10 repelling beads joined by 14 springs

Classical beads a to j move in a plane. Each of the springs ab, aj, bc, bj, cd, ch, de, dj, ef, eh, fg, fi, gh, gi has the energy r²/2, and each of the 45 pairs of beads adds 1/r, r being their distance. Springs can cross. Enclose the lowest energy E₀.

Bounds are rounded outwards (lower ones down, upper ones up), the best c down, and energies in other dimensions up. Gaps come from the printed bounds.

For any w > 0, 1/r ≥ m(w) − wr²/2 with m = (3/2)w^(1/3), and equality at w = 1/r³. Giving each pair a weight w leaves Σ m(w) plus a quadratic form in the positions, with the matrix Ω = L − L(w), where L is the springs' graph Laplacian and L(w) that of the weights. So Ω ⪰ 0 proves E₀ ≥ Σ m(w).

Equal weights. The degrees are 2, 3, 3, 3, 3, 3, 3, 3, 2, 3, and det(λ − L) = λ(λ − 4)(λ² − 3λ + 1)(λ² − 5λ + 5)(λ² − 7λ + 11)(λ² − 9λ + 19). Its lowest nonzero root, 0.38197, must cover the eigenvalue 10w of L(w), so w = 0.03819 (rounded down) and E₀ ≥ 22.73.

Paths. There are 14, 14, 10, 6, 1 pairs at graph distances D = 1, 2, 3, 4, 5. Try w = c/D³. By Cauchy–Schwarz a pair's r² is at most D times the sum of r² along a shortest path, so it loads each spring there by c/D², shared equally among such paths. The loads, divided by c, are
ch de: 1 + 3/4 + 5/9 + 3/16 + (1/2)/25 = 2.5131
bc dj ef gh: 1 + 3/4 + 3/9 + 3/16 + (1/2)/25 = 2.2908
cd eh: 1 + 2/4 + (4/3)/9 + (1/2)/16 = 1.6794
ab aj fi gi: 1 + 1/4 + 1/9 + 1/16 + (1/2)/25 = 1.4436
bj fg: 1 + 1/4 + (2/3)/9 + (1/2)/16 = 1.3553
Loads up to 1 keep Ω ⪰ 0, so c ≈ 0.3979. The unrounded c gives m ≈ 1.1033, 0.5516, 0.3678, 0.2758, 0.2207 and E₀ ≥ 28.72. Testing Ω directly allows c = 0.4832, for 30.64.

Free weights. E is convex in the Gram matrix of the beads, so its minimum in 9 dimensions is easy to find, and its unrounded distances give the best w, here rounded down.
pairs | D | r | w | m
ab aj fi gi | 1 | 1.116 | 0.719 | 1.34380
bc dj ef gh | 1 | 1.398 | 0.365 | 1.07199
bj fg | 1 | 1.048 | 0.868 | 1.43086
cd eh | 1 | 1.165 | 0.632 | 1.28725
ch de | 1 | 1.459 | 0.321 | 1.02705
ac ad ei hi | 2 | 2.452 | 0.0678 | 0.61165
bd cj eg fh | 2 | 1.782 | 0.176 | 0.84061
bh cg df ej | 2 | 2.857 | 0.0428 | 0.52469
ce dh | 2 | 1.867 | 0.153 | 0.80227
ae ah ci di | 3 | 3.885 | 0.017 | 0.38569
be cf dg hj | 3 | 3.063 | 0.0347 | 0.48925
bg fj | 3 | 4.254 | 0.0129 | 0.35179
af ag bi ij | 4 | 5.265 | 0.00685 | 0.28488
bf gj | 4 | 4.381 | 0.0118 | 0.34150
ai | 5 | 6.224 | 0.00414 | 0.24086
Ω has the diagonal 0.375, 0.763, 1.191, 1.191, 1.191, 0.763, 0.763, 1.191, 0.375, 0.763, and exact elimination finds only the positive pivots 0.375, 0.552, 0.560, 1.05, 0.710, 0.204, 0.708, 0.01, 0.001. So E₀ ≥ 32.932. Weights of 14 digits (<0.01 s) give 32.955939, and with the best of 150 descents in 2D,
32.955939 ≤ E₀ ≤ 32.955940.

Relative to the upper bound, the gap is 31% with equal weights, 13% with paths, 7.0% with the best c and under 0.0001% with free weights. The relaxed optimum spans 2 dimensions (numerically), with Σx² = 39.6, 2.46 along its principal axes. In 1D the best found is 37.898.